Grand potential of free fermions on the martini lattice with two types of bond at T = 1

The infinite martini lattice has sites A, B, C and D in each cell (r₁,r₂). With a bare letter meaning cell 0, the bonds of type 1 are the translates of A–B, A–C, A–D(0,−1), B–C and B–D(−1,0); those of type 2 are the translates of C–D. Spinless fermions hop with the one-particle matrix h, whose elements are −1 on type 1 and −2 on type 2, with site energies −1 on A, B, D and 1 on C measured from the chemical potential. With Boltzmann's constant 1, bound W = −1/4 − T ln 2 − Ω, where Ω is the grand potential per site.

Bounds are rounded outwards (lower ones down, upper ones up), and the gaps between them come from the printed numbers.

Over h's eigenvalues ε, Ω = ⟨ε⟩/2 − T⟨ln 2cosh(ε/2T)⟩. So W is the mean of g(x) = ln cosh((1/2)√x) over the spectrum of x = h². As a sum of T ln(1 + x/ν²) over Matsubara frequencies ν, g has derivatives of alternating sign. The largest absolute row sum of h is 5, so x ≤ 25.

Summing the squares in a row of hᵏ gives the diagonal of h²ᵏ.
At A and B, h²: 4×1² = 4; h⁴: 4² + 3² + 3×2² + 3×1² = 40; h⁶: 11² + 2×10² + 9² + 2×4² + 3² + 6×2² + 3×1² = 470; h⁸: 40² + 33² + 2×28² + 24² + 18² + 17² + 16² + 5×6² + 2×5² + 3² + 9×2² + 3×1² = 5980.
At C, h²: 2² + 3×1² = 7; h⁴: 7² + 2×2² + 4×1² = 61; h⁶: 18² + 2×10² + 5² + 10×2² + 2×1² = 591; h⁸: 61² + 2×24² + 4×17² + 12² + 2×6² + 2×4² + 2×3² + 10×2² + 4×1² = 6339.
At D, h²: 2² + 3×1² = 7; h⁴: 7² + 4×2² + 4×1² = 69; h⁶: 18² + 3×11² + 4×4² + 6×2² + 2×1² = 777; h⁸: 69² + 4×28² + 2×18² + 2×17² + 12² + 4×6² + 2×5² + 2×4² + 8×2² + 2×1² = 9527.

For k = 0, 1, …, the moments mₖ = ⟨xᵏ⟩ begin 1, 11/2, 105/2, 577, 13913/2, 89683, 1214265, 17041054. The means of (25 − x)xᵏ begin 39/2, 85, 1471/2, 14937/2, 168459/2, 1027810.

A Gauss, Radau or Lobatto rule replaces the spectrum by a few weighted nodes with the same moments up to order K, fixing none, one or both ends of x's range as nodes. The others are the roots of a polynomial that is orthogonal under the weight which vanishes at those ends. The rule integrates a Hermite interpolant of g, whose remainder has one sign, so rules with a node at 0 give lower bounds and the others upper bounds.
K = 1: Lobatto gives (39/50) g(0) + (11/50) g(25), so W ≥ 0.398.
   Gauss gives g(11/2), so W ≤ 0.571.
K = 2: Radau gives (89/210) g(0) + (121/210) g(105/11), so W ≥ 0.516.
   Radau gives 0.9447 g(170/39) + (89/1610) g(25) ≈ 0.4418 + 0.1003, so W ≤ 0.543.
K = 3: Lobatto gives 0.3871 g(0) + 0.60092 g(1471/170) + 0.01201 g(25) ≈ 0 + 0.49821 + 0.02178, so W ≥ 0.5199.
   Gauss, from the roots of 89x² − 1153x + 1669, gives 0.60146 g(1.6603) + 0.398538 g(11.2947) ≈ 0.11704 + 0.40705, so W ≤ 0.5241.
K = 4: Radau, from the roots of 1669x² − 31873x + 129149, gives 0.3211 g(0) + 0.471718 g(5.83459) + 0.20718 g(13.262) ≈ 0 + 0.28310 + 0.23900, so W ≥ 0.52210.
   Radau, from the roots of 28469x² − 332473x + 375449, gives 0.5438033 g(1.26664) + 0.4519894 g(10.4118) + 0.004207270 g(25) ≈ 0.08191 + 0.43352 + 0.00763, so W ≤ 0.52306.
K = 5: Lobatto, from the roots of 375449x² − 6665703x + 24689220, gives 0.30944 g(0) + 0.43436 g(5.2657) + 0.25513 g(12.488) + 0.0010681 g(25) ≈ 0 + 0.23900 + 0.28129 + 0.00194, so W ≥ 0.52223.
   Gauss, from the roots of 6380x³ − 142147x² + 756779x − 380827, gives 0.4175 g(0.5608) + 0.447609 g(7.46925) + 0.134917 g(14.2500) ≈ 0.02861 + 0.32960 + 0.16419, so W ≤ 0.52240.

Gaps are relative to the last row's midpoint, W ≈ 0.522.
K | W ≥ | W ≤ | gap/W
6 | 0.522328 | 0.522365 | 0.0071%
7 | 0.5223334 | 0.5223407 | 0.0014%
8 | 0.5223376 | 0.5223393 | 0.00033%
9 | 0.52233791 | 0.52233827 | 6.9×10⁻⁵%
These rules and 20 exact moments took 0.1 s. The high-temperature series begins 11/16 − 35/128 + 577/2880 − 236521/1290240 ≈ 0.4311. Over a range of T, K = 8 gives:
T | W ≥ | W ≤
4 | 0.167787 | 0.167788
2 | 0.314690 | 0.314691
1 | 0.522337 | 0.522340
1/2 | 0.71709 | 0.71742
1/4 | 0.8409 | 0.8459

The derivatives of ½√x tanh(√x/2T) and of √x alternate too. At K = 9, the first gives the energy −1.0857080 ≤ ⟨H − μN⟩ ≤ −1.0857036 per site, hence for the entropy s = (⟨H − μN⟩ − Ω)/T, 0.3797770 ≤ s ≤ 0.3797819. The second gives −1.254 ≤ Ω ≤ −1.222 at T = 0.